Inner projections for two particles on a 3-sphere, with Lorentzian repulsion

Two spin-½ fermions on the surface of a 3-sphere in ℝ⁴ have H = −½(∇₁² + ∇₂²) + V, with V = 20/(1 + r²) along the chord r, for unit radius. E is the second level of symmetry ¹P°, whose states are functions of r times z₁ + z₂.

Bounds are rounded outwards (lower ones down, upper ones up). Gaps come from the printed numbers.

Write the state as f(r) times the free state with orbital momenta 0 and 1. On f, H = 3/2 + K + V, and means ⟨…⟩ have the weight r²(4 − r²)^(3/2) on [0, 2]. Here Krᵏ = ¼k(k + 6) rᵏ − k(k + 1) rᵏ⁻², so Kr² = −6 + 4r² and Kr³ = −12r + (27/4)r³. Its levels are 0, 4, 10, 18, 28, … ⟨Krᵏ⟩ = 0 and ⟨r⟩ = μ = (128/35)/π ≈ 1.164105 give ⟨r²⟩ = 3/2, ⟨r³⟩ = (16/9)μ, ⟨r⁴⟩ = 3, ⟨r⁵⟩ = (128/33)μ, ⟨r⁶⟩ = 7, ⟨r⁷⟩ = (4096/429)μ and ⟨r⁸⟩ = 18.

Schwarz's inequality gives V ≥ |g⟩⟨g|/⟨g²/V⟩ for any g. Choosing g = (K − ε)f makes this weaker repulsion solvable: it lifts as many of K's levels above ε as the quadratic form G = ⟨fg⟩ + ⟨g²/V⟩ has negative directions. Try f = 1 − (2/3)r², with Kf = 4 − (8/3)r² and 1/V = (1 + r²)/20:
⟨f²⟩ = ⟨1 − (4/3)r² + (4/9)r⁴⟩ = 1 − 2 + 4/3 = 1/3
⟨(1 + r²)f²⟩ = ⟨1 − (1/3)r² − (8/9)r⁴ + (4/9)r⁶⟩ = 1 − 1/2 − 8/3 + 28/9 = 17/18.
So G = (17/360)(ε − 4)² − (1/3)(ε − 4), negative from 4.000 to 11.059. K's next level is 10, so this proves only E − 3/2 ≥ 10.

At ε = 12.76, two of three levels must be lifted:
f = 1 − 1.86r² + 0.899r³
g = −1.6 − 10.788r + 16.2936r² − 5.40299r³
⟨fg⟩ ≈ −0.3835
⟨g²/V⟩ ≈ 0.2248;
f = 1 − 27.3r² + 17.7r³
g = 151.04 − 212.4r + 239.148r² − 106.377r³
⟨fg⟩ ≈ ⟨151.04 − 212.4r − 3884.244r² + 8365.551r³ − 10288.22r⁴ + 7137.0117r⁵ − 1882.8729r⁶⟩ ≈ −428.82
⟨g²/V⟩ ≈ ⟨1140.6541 − 3208.0896r + 7008.4335r² − 9894.3113r³ + 10986.815r⁴ − 9230.2064r⁵ + 5684.8391r⁶ − 2543.9847r⁷ + 565.80331r⁸⟩ ≈ 428.34.
G ≈ [[−0.1587, 0.000226], [0.000226, −0.48]] is negative definite, so E − 3/2 ≥ 12.76. Bazley's projection on 2, 3, 4, 8 and 16 of K's eigenfunctions gives 10.000, 12.859, 12.87431, 12.874844337 and 12.874844375.

Building f from the first n of 1, r², r³, …, with Rayleigh–Ritz in the same, encloses E − 3/2. Gaps are relative to V's shift of this level, about 8.87.
n | lower | upper | gap | time
3 | 12.76 | 13.01 | 2.8% | 20 ms
4 | 12.8718 | 12.8766 | 0.054% | 20 ms
6 | 12.87484425 | 12.87484440 | 1.7×10⁻⁶% | 30 ms
8 | 12.874844364 | 12.874844377 | 1.5×10⁻⁷% | 30 ms
So, with Bazley's lower bound, 14.374844375 ≤ E ≤ 14.374844377.